Bazley's bounds for two particles on a 3-sphere, with Rydberg-dressed repulsion

Two spin-½ fermions on the surface of a 3-sphere in ℝ⁴ have H = −½(∇₁² + ∇₂²) + V, with V = 20/(1 + r⁶) along the chord r, for unit radius. E is the lowest level of symmetry ³P°, whose states are functions of r times z₁ − z₂.

Bounds are rounded outwards (lower ones down, upper ones up). Gaps come from the printed numbers.

Write the state as f(r) times the free state with orbital momenta 0 and 1. On f, H = 3/2 + K + V, and means ⟨…⟩ have the weight r⁴(4 − r²)^(1/2) on [0, 2]. Here Krᵏ = ¼k(k + 6) rᵏ − k(k + 3) rᵏ⁻², so Kr² = −10 + 4r². ⟨Krᵏ⟩ = 0 gives ⟨r²⟩ = 5/2, ⟨r⁴⟩ = 7, ⟨r⁶⟩ = 21, ⟨r⁸⟩ = 66 and ⟨r¹⁰⟩ = 429/2.

K has eigenfunctions f₀ = 1 and f₁ = 1 − (2/5)r², at 0 and 4, and ⟨f₁²⟩ = ⟨1 − (4/5)r² + (4/25)r⁴⟩ = 1 − 2 + 28/25 = 3/25. If P projects on the first n, Schwarz's inequality gives Bazley's V ≥ P(PV⁻¹P)⁻¹P. K plus this smaller operator is an n × n matrix with all other levels untouched, so its levels are lower bounds. V⁻¹ = (1 + r⁶)/20 needs
⟨f₀|1 + r⁶|f₀⟩ = ⟨1 + r⁶⟩ = 1 + 21 = 22
⟨f₀|1 + r⁶|f₁⟩ = ⟨1 − (2/5)r² + r⁶ − (2/5)r⁸⟩ = 1 − 1 + 21 − 132/5 = −27/5
⟨f₁|1 + r⁶|f₁⟩ = ⟨1 − (4/5)r² + (4/25)r⁴ + r⁶ − (4/5)r⁸ + (4/25)r¹⁰⟩ = 66/25.
Normalized, V⁻¹ ≈ [[1.100, −0.7794], [−0.7794, 1.100]], which is inverted before rounding.
n = 1 gives the level 20/22 ≈ 0.909 < 4, so E − 3/2 ≥ 0.909.
For n = 2, inverting and adding K gives [[1.826, 1.294], [1.294, 5.826]], with lowest eigenvalue 3.826 − √(2² + 1.294²) ≈ 1.444 < 10, so E − 3/2 ≥ 1.443.

Rayleigh–Ritz in the same functions gives upper bounds. Here are the bounds on E − 3/2, with gaps relative to V's shift of this level, about 1.49.
n | lower | upper | gap
1 | 0.909 | 2.532 | 109%
2 | 1.443 | 1.492 | 3.3%
4 | 1.4801 | 1.4870 | 0.46%
8 | 1.485823 | 1.485877 | 0.0036%
16 | 1.4858740208 | 1.4858740253 | 3.0×10⁻⁷%
Altogether 2.9858740208 ≤ E ≤ 2.9858740253.